Symmetry sectors of the Hubbard model on a triangle

The bonds ⟨ij⟩ are 1–2, 1–3, 2–3. N electrons hop with amplitude −t, and a doubly occupied site costs U. Enclose the lowest eigenvalue E₀, and find its symmetry, for
  (a) N = 4; t = −1; U = 2
  (b) N = 4; t = −1; U = −4
  (c) N = 4; t = 1; U = −4

The distance from E₀ to the levels of any other sector is rounded down.

(a) Label an empty site 0 and a full one 2, and order the creation operators by site, ↑ before ↓. A symmetry relabels them, and reordering gives a sign. Take Sᶻ = 0, which every multiplet has. Split the 9 states by their signs under the site swap (1 2) and ↑ ↔ ↓. In a sector, the amplitudes of a few configurations fix the rest, and each row below gives Hψ at one of them.

Sector (+ +), on 220, 2↑↓, 202, ↑↓2: [[4, 4, 0, 0], [1, 1, 1, −1], [0, 2, 4, 2], [0, −2, 2, 2]]. Its characteristic polynomial is x⁴ − 11x³ + 30x² + 16x − 80 = (x − 5)(x − 2)(x² − 4x − 8). The lowest root is 2 − 2√3 ≈ −1.4641.

Sector (+ −), on 2↑↓: one level, 1.

Sector (− +), on 2↑↓, 202: [[3, 1], [2, 4]]. Each diagonal entry, less the sizes of the rest of its row, gives the start of a Gershgorin disc: 2, 2. So no level is below 2.

Sector (− −), on 2↑↓, ↑↓2: [[3, 1], [2, 2]]. Gershgorin's discs start at 2, 0. So no level is below 0.

So E₀ = 2 − 2√3 ≈ −1.4641, in sector (+ +). Every level of the other sectors is at least 1.46 higher. Under ↑ ↔ ↓, total spin S has the sign (−1)^(N/2 − S), and only S = 0 and 1 occur. The spin is 0.

(b) Split the 9 states by their signs under the site swap (1 2) and ↑ ↔ ↓.

Sector (+ +), on 220, 2↑↓, 202, ↑↓2: [[−8, 4, 0, 0], [1, −5, 1, −1], [0, 2, −8, 2], [0, −2, 2, −4]]. Its polynomial is x⁴ + 25x³ + 216x² + 748x + 880 = (x + 4)(x + 10)(x² + 11x + 22). The factor x² + 11x + 22 first vanishes at −11/2 − √33/2 ≈ −8.37. The lowest root is −10.

Sector (+ −), on 2↑↓: one level, −5.

Sector (− +), on 2↑↓, 202: [[−3, 1], [2, −8]]. Its polynomial is x² + 11x + 22. The lowest root is −11/2 − √33/2 ≈ −8.3723.

Sector (− −), on 2↑↓, ↑↓2: [[−3, 1], [2, −4]]. Gershgorin's discs start at −4, −6. So no level is below −6.

So E₀ = −10, in sector (+ +). Every level of the other sectors is at least 1.62 higher. The spin is 0.

(c) Split the 9 states by their signs under the site swap (1 2) and ↑ ↔ ↓.

Sector (+ +), on 220, 2↑↓, 202, ↑↓2: [[−8, −4, 0, 0], [−1, −3, −1, 1], [0, −2, −8, −2], [0, 2, −2, −4]]. Its polynomial is x⁴ + 23x³ + 176x² + 484x + 304 = (x² + 10x + 8)(x² + 13x + 38). The factor x² + 10x + 8 first vanishes at −5 − √17 ≈ −9.12 and x² + 13x + 38 first vanishes at −13/2 − √17/2 ≈ −8.56. The lowest root is −5 − √17 ≈ −9.1231.

Sector (+ −), on 2↑↓: one level, −3.

Sector (− +), on 2↑↓, 202: [[−5, −1], [−2, −8]]. Its polynomial is x² + 13x + 38. The lowest root is −13/2 − √17/2 ≈ −8.5616.

Sector (− −), on 2↑↓, ↑↓2: [[−5, −1], [−2, −4]]. Gershgorin's discs start at −6, −6. So no level is below −6.

So E₀ = −5 − √17 ≈ −9.1231, in sector (+ +). Every level of the other sectors is at least 0.56 higher. The spin is 0.